Testing six moments of four fermion modes

The c are fermion operators, and n = c†c. Does any state have these means?
  (a) ⟨n₃⟩ = 0.64, ⟨n₄⟩ = 0.34, ⟨n₁n₂⟩ = 0.02, ⟨n₁n₃⟩ = 0.32, ⟨n₂n₃⟩ = 0.32, ⟨n₄c†₂c₃⟩ = 0
  (b) ⟨n₃⟩ = 0.2, ⟨n₄⟩ = 0.32, ⟨n₁n₂⟩ = 0.64, ⟨n₁n₃⟩ = 0.04, ⟨n₂n₃⟩ = 0, ⟨n₄c†₂c₃⟩ = −0.16
  (c) ⟨n₃⟩ = 0.1, ⟨n₄⟩ = 0.5, ⟨n₁n₂⟩ = 0.4, ⟨n₁n₃⟩ = 0.1, ⟨n₂n₃⟩ = 0, ⟨n₄c†₂c₃⟩ = 0
  (d) ⟨n₃⟩ = 0.72, ⟨n₄⟩ = 0.34, ⟨n₁n₂⟩ = 0.02, ⟨n₁n₃⟩ = 0.32, ⟨n₂n₃⟩ = 0.32, ⟨n₄c†₂c₃⟩ = 0.12

(a) For A = x₁·c†₃c₂c₁ + x₂·n₄c₁ + x₃·n₄c₃ with real x, every state has ⟨A†A + AA†⟩ = xᵀMx ≥ 0 (the T2 condition). Here Mᵢⱼ is the real part of ⟨Oᵢ†Oⱼ + OⱼOᵢ†⟩, for the operators O in A. The given means are real, so the adjoint of each operator has the same mean:
  M₁₁ = ⟨n₃⟩ + ⟨n₁n₂⟩ − ⟨n₁n₃⟩ − ⟨n₂n₃⟩; M₁₂ = ⟨n₄c†₂c₃⟩; M₁₃ = 0
  M₂₂ = ⟨n₄⟩; M₂₃ = 0
  M₃₃ = ⟨n₄⟩
With the given numbers, M = [[0.02, 0, 0], [0, 0.34, 0], [0, 0, 0.34]]. No principal 2 × 2 minor is negative. Completing squares,
  50xᵀMx = x₁² + 17x₂² + 17x₃².

No square has a negative coefficient, which proves nothing by itself. But the means are those of −|1100⟩ + 4|1010⟩ − |1001⟩ + 4|0110⟩ + 4|0101⟩ (created in the order of the modes), of squared norm 50.

(b) With the given numbers, M = [[0.8, −0.16, 0], [−0.16, 0.32, 0], [0, 0, 0.32]]. Completing squares,
  25xᵀMx = 8x₃² + 2(−x₁ + 2x₂)² + 18x₁².

The means pass, and are those of 4|1100⟩ + |1010⟩ − 2|0101⟩ + 2|0011⟩, of squared norm 25.

(c) With the given numbers, M = [[0.4, 0, 0], [0, 0.5, 0], [0, 0, 0.5]]. Completing squares,
  10xᵀMx = 4x₁² + 5x₂² + 5x₃².

The means pass, and are those of −2|1100⟩ + |1010⟩ + 2|1001⟩ − |0101⟩, of squared norm 10.

(d) With the given numbers, M = [[0.1, 0.12, 0], [0.12, 0.34, 0], [0, 0, 0.34]]. Completing squares,
  50xᵀMx = 17x₃² + (1/5)(5x₁ + 6x₂)² + (49/5)x₂².

The means pass, and are those of |1100⟩ + 4|1010⟩ − 2|1001⟩ + 4|0110⟩ + 3|0101⟩ + 2|0011⟩, of squared norm 50.